Casimir bounds for V₅Cr₅ as a ring of 10

Sites 1, 3, 5, 7, 9 are V⁴⁺ (s = 1/2); sites 2, 4, 6, 8, 10 are Cr³⁺ (s = 3/2). H = Σ J Sᵢ·Sⱼ over 10 bonds (model values, cm⁻¹):
J = 30 on 1–2, 1–10, 2–3, 3–4, 4–5, 5–6, 6–7, 7–8, 8–9, 9–10
Bound E₀, the lowest of its 32,768 energies, by splitting H into solvable pieces.

Bounds, including those in the coupled state's steps, are rounded outwards (lower ones down, upper ones up). Gaps, the slack and its shares come from the printed numbers.

If H is a sum of pieces, E₀ is at least the sum of their lowest eigenvalues. S(A) sums the spins on the sites A, so S(A)² = Σ s(s+1) + 2Σ Sᵢ·Sⱼ. Two such spins of sizes a and b, coupled to c (written a ⊗ b → c), have S(A)·S(B) = [c(c+1) − a(a+1) − b(b+1)]/2. Images are under the 10 symmetries generated by (2 10)(3 9)(4 8)(5 7) and (1 3)(4 10)(5 9)(6 8).

Minimizing each bond, E₀ ≥ −10×30×(1/2)×(3/2 + 1) = −375. That would need S₁·S(2,10) = −2×1.25 = −2.5, below its minimum −2.

A star is a site with some of its neighbours. A linear program shares the couplings among stars:
  30 S₁·S(2,10) ≥ −30×(1/2)×(3 + 1) = −60; likewise S₃·S(2,4), S₅·S(4,6), S₇·S(6,8) and S₉·S(8,10)
So E₀ ≥ −5×60 = −300.

Any state's mean energy bounds E₀ from above. A collinear state with 2, 4, 6, 8, 10 down satisfies every bond and gives −10×22.5 = −225. In a coupled state Sᵢ acts as gᵢS(A) (projection theorem), with g = 1 at first. Joining A to B adds the energy K times the product S(A)·S(B), where K = Σ J gᵢgⱼ over the bonds between them:
  Align S(2,10) to 3: g = 1/2.
  Align S(3,9) to 1: g = 1/2.
  Align S(4,6) to 3: g = 1/2.
  S(4,6) with S₅, 3 ⊗ 1/2 → 5/2: product (8.75 − 12 − 0.75)/2 = −2, K = 2×30×(1/2) = 30, energy −60; g scales by (12 − 2)/8.75 = 8/7 and −1/7.
  S(4,5,6) with S₈, 5/2 ⊗ 3/2 → 4: product (20 − 8.75 − 3.75)/2 = 3.75, K = 0, energy 0; g scales by (8.75 + 3.75)/20 = 5/8 and 3/8.
  S(4,5,6,8) with S₇, 4 ⊗ 1/2 → 7/2: product (15.75 − 20 − 0.75)/2 = −2.5, K = 30×(5/14) + 30×(3/8) = 615/28, energy −3075/56; g scales by (20 − 2.5)/15.75 = 10/9 and −1/9.
  S₁ with S(2,10), 1/2 ⊗ 3 → 5/2: product (8.75 − 0.75 − 12)/2 = −2, K = 2×30×(1/2) = 30, energy −60; g scales by (0.75 − 2)/8.75 = −1/7 and 8/7.
  S(1,2,10) with S(4…8), 5/2 ⊗ 7/2 → 6: product (42 − 8.75 − 15.75)/2 = 8.75, K = 0, energy 0; g scales by (8.75 + 8.75)/42 = 5/12 and 7/12.
  S(1,2,4…8,10) with S(3,9), 6 ⊗ 1 → 5: product (30 − 42 − 2)/2 = −7, K = 2×30×(5/21)×(1/2) + 30×(25/108)×(1/2) + 30×(35/144)×(1/2) > 14.260, energy < −99.82.
So E₀ ≤ −2×60 − 3075/56 − 99.82 < −274.73, with S = 5.

method | certified E₀ | relative gap to −295.10
10 bonds | ≥ −375.00 | 27%
+ 10 stars | ≥ −300.00 | 1.7%
+ mixtures of S(A)², S(B)², S(A)·S(B) (0.2 s) | ≥ −300.00 | 1.7%
SDP, ⟨O†O⟩ ≥ 0 for O linear in the spins (7 moments, <0.1 s) | ≥ −503.12 | 70%
SDP, O quadratic (103 moments, <0.1 s) | ≥ −296.11 | 0.34%
collinear | ≤ −225.00 | 24%
coupled | ≤ −274.73 | 6.9%
diagonalization (blocks ≤ 970, 0.7 s) | −295.11 to −295.10 | 0

Uncertified ⟨Sᵢ·Sⱼ⟩, averaged over images, in the ground state (coupled state in brackets): −0.98 (−0.92) on 1–2. The last split's slack, −295.1 + 300 = 4.9, divides among its pieces by how far their means in that state (from unrounded correlations) exceed their minima:
piece | mean | minimum | share with images
30 S₁·S(2,10) | −59.02 | −60 | 100%

Diagonalization finds S = 5 for the ground state. It puts other total spins, led by 4, above −282.51, so at least 12.59 cm⁻¹ higher.